Bound states of a network with five attractive vertices and three leads

The wires are FH, FI of length 1; AB, BC, CD, DE, DG, EF, GJ, IJ, IK, IL, LM of length 2. Half-infinite leads start at B, G and K. A continuous ψ has the energy ∫ψ′² + Σαψ(vertex)², with α = −1 at C, E, J, K and L; α = 0 at A, B, D, F, G, H, I and M. Count the levels λ = −κ² below the continuum, and bound them.

Bounds on λ and κ are rounded outwards (lower ones down, upper ones up), and for the supersolution κ coth κℓ is rounded down and κ/sinh κℓ up. Percentages and factors come from the printed bounds, and are rounded up.

For given vertex values, named after the vertices, the least energy is approached with ψ linear on the wires and nearly constant on the leads:

A²/2 + B² + 3D²/2 + 5F²/2 + G² + H² + 5I²/2 − K²/2 + M²/2 − AB − BC − CD − DE − DG − EF − 2FH − 2FI − GJ − IJ − IK − IL − LM
= (1/2)(A − B)² + (1/2)(B − C)² − (1/2)(C + D)² + (H − F)² − (1/2)(K + I)² + (1/2)(M − L)² − (1/2)(L + I)² + 2(D − E/4 − G/4)² − (1/8)(E + 4F + G)² + (7/2)(F + G/7 − 2I/7)² + (13/14)(G + 2I/13 − 7J/13)² + (83/26)(I − 11J/83)² − (27/83)J².

With five negative squares, there are exactly five negative levels.

Cutting every wire at its midpoint lowers all levels, and forcing ψ = 0 at a vertex's neighbours raises the lowest. Either way, each attractive vertex is left at the centre of a star, whose κ solves one equation.

vertex | cut star | pinned star
C, E, J, L | κ[2 tanh(κ)] = 1, κ ≤ 0.772 | unbound: Σ1/ℓ = 1 ≥ 1
K | κ[1 + tanh(κ)] = 1, κ ≤ 0.64 | κ[1 + coth(2κ)] = 1, κ ≥ 0.398

So −0.596 ≤ λ₁ ≤ −0.158.

For given vertex values, the least energy plus κ²∫ψ² is a quadratic form. Its matrix Q has the diagonal α + κ×(leads) + Σκ coth κℓ and the off-diagonals −κ/sinh κℓ. At κ = 0.56, (κ coth κℓ, κ/sinh κℓ) is (1.102, 0.950) for ℓ = 1; (0.693, 0.409) for ℓ = 2. Rounded down and applied to (5, 7, 27, 18, 47, 26, 15, 23, 35, 53, 57, 101, 60), Q gives

A: 0.693×5 − 0.409×7 = 0.602
B: 1.946×7 − 0.409×(5 + 27) = 0.534
C: 0.386×27 − 0.409×(7 + 18) = 0.197
D: 2.079×18 − 0.409×(27 + 47 + 15) = 1.021
E: 0.386×47 − 0.409×(18 + 26) = 0.146
F: 2.897×26 − 0.409×47 − 0.950×(23 + 35) = 0.999
G: 1.946×15 − 0.409×(18 + 53) = 0.151
H: 1.102×23 − 0.950×26 = 0.646
I: 3.181×35 − 0.950×26 − 0.409×(53 + 57 + 101) = 0.336
J: 0.386×53 − 0.409×(15 + 35) = 0.008
K: 0.253×57 − 0.409×35 = 0.106
L: 0.386×101 − 0.409×(35 + 60) = 0.131
M: 0.693×60 − 0.409×101 = 0.271

Such a positive vector with no negative row (a supersolution) makes Q positive semidefinite, so λ₁ ≥ −0.3136. In general Q has one negative pivot for each level below −κ². Take the pivots from A to M.

At κ = 0.557 they are 0.692, 1.70, 0.284, 1.48, 0.270, 2.27, 1.77, 0.701, 2.55, 0.213, 0.159, 0.244, 0.0039, and at 0.556 the negative one is M's −0.0078, so −0.3103 ≤ λ₁ ≤ −0.3091.
At κ = 0.493 they are 0.652, 1.52, 0.185, 0.968, 0.116, 1.24, 0.914, 0.019, −57.0, 0.561, 0.127, 0.284, 0.0092, and at 0.492 the negative ones are H's −0.11 and M's −0.013, so −0.24305 ≤ λ₂ ≤ −0.24206.
At κ = 0.434 they are 0.620, 1.36, 0.095, −0.195, 1.24, 2.59, 1.82, 0.689, 2.35, 0.065, −0.114, 0.318, 0.0049, and at 0.433 the negative ones are D's −0.23, K's −0.12 and M's −0.0065, so −0.18836 ≤ λ₃ ≤ −0.18748.
At κ = 0.366 they are 0.586, 1.18, −0.0051, 42.8, 0.168, 1.42, 1.53, 0.372, 0.918, −0.200, −0.0070, 0.449, 0.119, and at 0.365 the negative ones are C's −0.0066, J's −0.23, K's −0.011 and M's −0.040, so −0.13396 ≤ λ₄ ≤ −0.13322.
At κ = 0.337 they are 0.574, 1.11, −0.047, 6.28, 0.113, 0.738, 1.41, −0.291, 7.49, −0.00040, 0.453, 0.040, −4.83, and at 0.336 the negative ones are C's −0.049, H's −0.35, J's −0.0048, K's −0.054 and M's −0.46, so −0.11357 ≤ λ₅ ≤ −0.11289.

Against those upper bounds, κ² of the deepest cut stars overstates the binding energies by at most 93%, a factor of 2.5, a factor of 3.2, a factor of 4.5 and a factor of 3.7, and the supersolution, with κ set just above the numerical ground state's, overstates the first by at most 1.5%.

With R the inverse of the zero-energy form's matrix, changing one α by −1/Rᵥᵥ makes that form singular, and a level passes through zero.

vertex | α | Rᵥᵥ | the count becomes
A | 0 | 7/3 | 6 for α < −3/7 ≈ −0.429
B | 0 | 1/3 | 6 for α < −3
C | −1 | −5/3 | 4 for α ≥ −2/5
D | 0 | 1/3 | 6 for α < −3
E | −1 | −89/27 | 4 for α ≥ −62/89 ≈ −0.697
F | 0 | 1/3 | 6 for α < −3
G | 0 | 7/27 | 6 for α < −27/7 ≈ −3.86
H | 0 | 4/3 | 6 for α < −3/4
I | 0 | 7/27 | 6 for α < −27/7 ≈ −3.86
J | −1 | −83/27 | 4 for α ≥ −56/83 ≈ −0.675
K | −1 | −47/27 | 4 for α ≥ −20/47 ≈ −0.426
L | −1 | −47/27 | 4 for α ≥ −20/47 ≈ −0.426
M | 0 | 7/27 | 6 for α < −27/7 ≈ −3.86